Choosing moments to bound the energy of an acyclic C₁₁H₁₃ non-Kekulé triradical in the Hubbard model

The molecule is C₁₁H₁₃, with the SMILES [CH2]C(=C)C=CC(C=C)=C([CH2])[CH2]. Its 11 carbons, numbered in that order, have one π orbital each, and the 10 bonds are 1–2–3, 4–5–6–7–8, 9–10, 2–4, 6–9 and 9–11. The Hamiltonian is H = −t Σ hᵢⱼ + U Σ nᵢ↑nᵢ↓, where hᵢⱼ = Σσ (c†ᵢσ cⱼσ + h.c.) hops along a bond. Here t = 1 and U = 2, so energies are in units of t.

E₀ is the lowest energy of this finite lattice model with 11 π electrons. Which of 10 families of constraints raise a lower bound on it most cheaply?

Bounds are rounded outwards (lower ones down, upper ones up), and in the table of candidates, shares between 1.5% and 2% are rounded down. Unless stated otherwise, gaps and percentages come from the printed numbers.

The Hückel levels are ±2.144, ±1.784, ±1.218, ±0.858 and 0 (three times), so 11 free electrons leave an open shell, with three in the three orbitals at 0, at a total of −12.01. With the interaction, the best determinant found, with Sᶻ = 3/2, gives E₀ ≤ −7.5149, and a Lanczos vector of spin 3/2 over 213,444 determinants gives E₀ ≤ −8.0336. Their difference, 0.5187, serves as the correlation energy.

A ground state chosen with total Sᶻ = ½ makes the matrix ⟨A†B⟩ positive semidefinite for A, B in any list of operators, and has ⟨A†(Σnᵢ − 11)⟩ = ⟨A†(Sᶻ − ½)⟩ = 0, so the least ⟨H⟩ under these conditions is a lower bound. The first list has 1, cᵢσ, nᵢ, nᵢ↑nᵢ↓, cᵢ↑cᵢ↓, the spins Sᵢ and their adjoints. Averaging over particle–hole conjugation and the four permutations of the atoms that preserve H leaves 320 unknown moments, and the bound is −12.0093, which up to rounding is no better than dropping the interaction. No state has the optimal moments found. They make atom 2 empty, single and double with probabilities p₀ = 0.000, p₁ = 1.000 and p₂ = 0.000, for which Cauchy–Schwarz limits √(⟨h₁₂⟩² + ⟨h₂₃⟩² + ⟨h₂₄⟩²) to √(8p₁)(√p₀ + √p₂) = 0.00, yet they have √(1.259² + 1.259² + 0.877²) = 1.98.

At atom 2 the equations of motion are
  [c₂↑, H] = −c₁↑ − c₃↑ − c₄↑ + 2n₂↓c₂↑,
  [n₂↓c₂↑, H] = 2n₂↓c₂↑ − (n₂↓c₁↑ − S⁻₂c₁↓ + c†₁↓c₂↑c₂↓) − (n₂↓c₃↑ − S⁻₂c₃↓ + c†₃↓c₂↑c₂↓) − (n₂↓c₄↑ − S⁻₂c₄↓ + c†₄↓c₂↑c₂↓).
They suggest some of these 10 candidates, each taken together with adjoints, spin-rotated images and i ↔ j:
- Hubbard operators: nᵢ↓cᵢ↑ on the 11 atoms
- bond hops: c†ᵢσ cⱼσ′ on the 10 bonds
- bond pairs: cᵢσ cⱼσ′ on the 10 bonds
- spin-dressed electrons: Sᶻᵢcⱼ↑ + S⁻ᵢcⱼ↓ on the 10 bonds
- charge-dressed electrons: nᵢcⱼ↑ on the 10 bonds
- electron triples: cᵢ↑cᵢ↓cⱼ↑ on the 10 bonds
- assisted hops: Σσ (nᵢ,−σ − ½)c†ᵢσ cⱼσ on the 10 bonds
- distant spin dressings: Sᶻᵢcₖ↑ + S⁻ᵢcₖ↓ on the 12 pairs i, k two bonds apart
- distant charge dressings: nᵢcₖ↑ on the 12 pairs i, k two bonds apart
- three-site operators: the spin-½ parts of c†cc, one factor per atom, on the 12 connected triples

Each round tries every candidate left. The table gives the share of the remaining gap that it closes, and in brackets the moments that it adds. Of those that close at least 2% and a third of the round's largest share, the best per added moment is kept. A row ends when its family is kept, and too large means over 3500 moments. Nothing tried in round 6 reaches 2%, so we stop there. Figures for sets whose bounds aren't printed use unrounded values.

candidate | round 1 | round 2 | round 3 | round 4 | round 5 | round 6
Hubbard operators | 84% (112)
bond hops | 80% (408) | 9% (392) | 13% (346) | 1.6% (296) | 1.8% (268) | 1% (252)
bond pairs | 47% (164) | 0% (148) | 0% (138) | 0% (138) | 0% (128) | 0% (128)
spin-dressed electrons | 0% (268) | 64% (360)
charge-dressed electrons | 58% (250) | 14% (342) | 12% (510) | 8% (706)
electron triples | 0% (162) | 0% (146) | 0% (136) | 0% (136) | 0.1% (126) | 0% (126)
assisted hops | 44% (358) | 0% (334) | <0.1% (334) | 0% (334) | 0% (288) | 0% (256)
distant spin dressings | 0% (304) | 47% (408) | 46% (670)
distant charge dressings | 1% (304) | 12% (396) | 3% (654) | 3% (857) | 18% (887)
three-site operators | 0% (1578) | 11% (1948) | 46% (2580) | too large | too large | too large

round | added | moments | largest block | seconds for the kept set | E₀ ≥ | gap/correlation energy
1 | Hubbard operators | 432 | 18 | 0.1 | −8.6885 | 126%
2 | spin-dressed electrons | 792 | 34 | 1.0 | −8.2703 | 46%
3 | distant spin dressings | 1462 | 52 | 3.2 | −8.1626 | 25%
4 | charge-dressed electrons | 2168 | 68 | 8.5 | −8.1524 | 23%
5 | distant charge dressings | 3055 | 86 | 25 | −8.1308 | 19%

The spin-dressed electrons work together with the Hubbard operators: they raise the bound by under 0.001 in round 1, but by 0.4182 in round 2. Once the Hubbard operators are in, the gain from bond hops falls from 3.169 to 0.057. Leaving one family out of the final set multiplies its gap by 4.3 (Hubbard operators), 2.2 (spin-dressed electrons), 1.90 (distant spin dressings), 1.29 (charge-dressed electrons) and 1.22 (distant charge dressings).

Here are some uncertified moments of the optima found, beside the symmetry-averaged trial state's. Spin correlations are left out where the energy needn't fix them yet.

moment | round 1 | round 2 | round 5 | trial state
⟨n₁↑n₁↓⟩ | 0.072 | 0.090 | 0.098 | 0.101
⟨n₂↑n₂↓⟩ | 0.180 | 0.177 | 0.184 | 0.187
⟨n₄↑n₄↓⟩ | 0.125 | 0.146 | 0.151 | 0.159
⟨n₅↑n₅↓⟩ | 0.149 | 0.159 | 0.168 | 0.174
⟨n₆↑n₆↓⟩ | 0.141 | 0.165 | 0.170 | 0.176
⟨h₁₂⟩ | 1.182 | 1.145 | 1.145 | 1.159
⟨h₂₄⟩ | 0.888 | 0.894 | 0.898 | 0.864
⟨h₄₅⟩ | 1.317 | 1.324 | 1.320 | 1.333
⟨h₅₆⟩ | 1.072 | 1.077 | 1.085 | 1.080
⟨h₆₇⟩ | 0.986 | 0.972 | 0.956 | 0.926
⟨S₁·S₂⟩ | – | −0.266 | −0.241 | −0.245
⟨S₂·S₄⟩ | – | −0.176 | −0.140 | −0.123
⟨S₄·S₅⟩ | – | −0.314 | −0.300 | −0.295
⟨S₅·S₆⟩ | – | −0.217 | −0.205 | −0.192

The mean occupations per one-electron orbital, each rounded on its own, are:

level | round 1 | round 2 | round 5 | trial state
−2.144 | 1.976 | 1.958 | 1.957 | 1.957
−1.784 | 1.962 | 1.944 | 1.946 | 1.945
−1.218 | 1.924 | 1.914 | 1.912 | 1.912
−0.858 | 1.861 | 1.876 | 1.883 | 1.884
0.000 | 1.000 | 1.000 | 1.000 | 1.000
0.858 | 0.139 | 0.124 | 0.117 | 0.116
1.218 | 0.076 | 0.086 | 0.088 | 0.088
1.784 | 0.038 | 0.056 | 0.054 | 0.055
2.144 | 0.024 | 0.042 | 0.043 | 0.043

With the multipliers checked in interval arithmetic, the families kept give −8.1308 ≤ E₀ ≤ −8.0336. For other values of U, here is the bracket with the first list and Hubbard operators, and the share of it that one more family closes. Families that would need 1800 moments or more in the original model are left out.

U | 1 | 4 | 8 | 16
E₀ ≤ | −9.821 | −5.542 | −3.186 | −1.662
E₀ ≥ | −10.177 | −6.543 | −4.192 | −2.343
bond hops | 3% | 13% | 10% | 7%
bond pairs | 0% | 0% | 0% | 1%
spin-dressed electrons | 69% | 60% | 60% | 63%
charge-dressed electrons | 12% | 17% | 18% | 16%
electron triples | 0% | 0% | 0% | 0%
assisted hops | 0% | 0% | 0% | 1%
distant spin dressings | 59% | 32% | 19% | 10%
distant charge dressings | 19% | 5% | 1% | 0.3%